Enclosing the natural occupation numbers of cyanogen

Cyanogen, NCCN, is linear, in the order N–C–C–N along z. It has N–C = 1.16 Å and C–C = 1.39 Å. Ĥ is the Coulomb Hamiltonian of 10 electrons (16 more are frozen) in 10 orbitals: 5σg² 1πu⁴ 1πg⁴ of Hartree–Fock (RHF) in cc-pVDZ, and the lowest 5 of the 7 virtual combinations closest to the STO-3G space. Its rounded integrals define a finite-basis problem, not the continuum one. Energies are in mEh, with totals counted from E(RHF) = −184.603 Eh. The Fock levels are 5σg −621 (92% on N), 1πu −595 (61% on C), 1πg −494 (64% on N), 2πu 141 (61% on N), 2πg 394 (64% on C) and 5σu 413 (87% on C). Percentages are uncertified weights of orbitals on sets of like atoms and, below, of vectors in excitations i → a of the RHF determinant (only the largest are listed).

ψ is the lowest of 2584 ¹Ag states (in D₂h), and n₁ ≥ … ≥ n₁₀ are the eigenvalues of its spin-summed one-electron density matrix. Given sharp floors L under its energy and β under the next level, bound them from the energies E and occupations of trial states φ: Ritz vectors in the Hartree–Fock determinant's Krylov spaces. Bounds are rounded outwards. Widths are taken from the printed bounds; other table entries, intermediate steps and diagnostics use unrounded values.

As an exception, sums of occupations come from their rounded bounds. The margin (±) from Weyl's inequality is rounded up.

The second ¹Ag level (75% 1πu → 2πu), rounded down, is β = 229. A verified Cholesky factorization of Ĥ − β plus a rank-one term proves that only ψ lies below it (this step needs the whole matrix, and is not timed below). A converged Temple bound gives L ≈ −168.3064. By Eckart, the angle between φ and ψ has sin²θ ≤ (E − L)/(β − L). Half of any orbital's occupation is a probability, sin²α, and no measurement separates two states by more than their angle, so α moves by at most θ. By min–max this holds for each n_k.

Krylov 4 lies 1.6097 above L, so θ ≤ arcsin √(1.6097/397.306) ≈ 0.06370. Its n₆ = 0.0793 has α = 0.2004, so ψ's lies between 2 sin²(0.2004 − θ) and 2 sin²(0.2004 + θ), in [0.037, 0.137]. Its n₅ = 1.9293 has α = 1.3816, so ψ's lies between 2 sin²(1.3816 − θ) and 2 sin²(1.3816 + θ), in [1.874, 1.969]. Weyl's inequality with the trace distance gives only n₆ = 0.0793 ± 0.128, which does not even prove it positive. The last column divides by the uncertified true n₆ = 0.0861.
φ | dimension | ms to find φ | E − L | θ ≤ | true θ (uncertified) | n₅ of φ | of ψ | n₆ of φ | of ψ | width/n₆
RHF | 1 | <0.1 | 168 | 0.709 | 0.36 | 2 | [1.152, 2] | 0 | [0, 0.848] | 9.8
Krylov 2 | 2 | 7 | 21.6 | 0.236 | 0.14 | 1.9544 | [1.715, 2] | 0.0483 | [0, 0.292] | 3.4
Krylov 4 | 4 | 12 | 1.61 | 0.0637 | 0.046 | 1.9293 | [1.874, 1.969] | 0.0793 | [0.037, 0.137] | 1.2
Krylov 6 | 6 | 17 | 0.282 | 0.0267 | 0.019 | 1.9245 | [1.902, 1.944] | 0.0852 | [0.064, 0.108] | 0.51
Krylov 8 | 8 | 21 | 0.0438 | 0.0105 | 0.0075 | 1.9233 | [1.915, 1.932] | 0.0860 | [0.077, 0.095] | 0.21
Krylov 12 | 12 | 30 | 0.00128 | 0.00180 | 0.0013 | 1.9229 | [1.9215, 1.9243] | 0.0860 | [0.0845, 0.0875] | 0.035

With Krylov 12's θ ≤ 0.00180:
occupation | φ's natural orbital | in φ | α | in ψ
n₁ | 100% 5σg | 1.9960 | 1.5259 | [1.99564, 1.99630]
n₂, n₃ | 100% 1πu | 1.9452 | 1.4045 | [1.9440, 1.9464]
n₄, n₅ | 100% 1πg | 1.9229 | 1.3732 | [1.9215, 1.9243]
n₆, n₇ | 100% 2πu | 0.0860 | 0.2089 | [0.0845, 0.0875]
n₈, n₉ | 100% 2πg | 0.0463 | 0.1527 | [0.0451, 0.0474]
n₁₀ | 100% 5σu | 0.0033 | 0.0404 | [0.00298, 0.00357]

The weak occupations, from n₆ on, add up to [0.262, 0.274], while 10 less the others gives [0.262, 0.274]. Between 0.02 and 1.98, a common rule for choosing active orbitals, lie n₂ to n₉, and provably no others. Lowering L by 0.1 would widen n₆ to [0.073, 0.100], by 1 to [0.049, 0.132] and by 10 to [0.005, 0.257].

Varying C–C, with new orbitals, Krylov 12 gives:
C–C | E − L | β − L | θ ≤ | n₅ of φ | of ψ | n₆ of φ | of ψ
1.20 Å | 0.00272 | 381 | 0.00268 | 1.9081 (1πg) | [1.9058, 1.9104] | 0.1019 (2πu) | [0.0996, 0.1044]
1.39 Å | 0.00128 | 397 | 0.00180 | 1.9229 (1πg) | [1.9215, 1.9243] | 0.0860 (2πu) | [0.0845, 0.0875]
1.50 Å | 0.000724 | 402 | 0.00135 | 1.9270 (1πg) | [1.9259, 1.9280] | 0.0808 (2πu) | [0.0797, 0.0819]
1.70 Å | 0.000244 | 404 | 0.000777 | 1.9306 (1πg) | [1.9300, 1.9312] | 0.0751 (2πu) | [0.0744, 0.0757]

So n₆ falls at each step from 1.20 Å to 1.70 Å.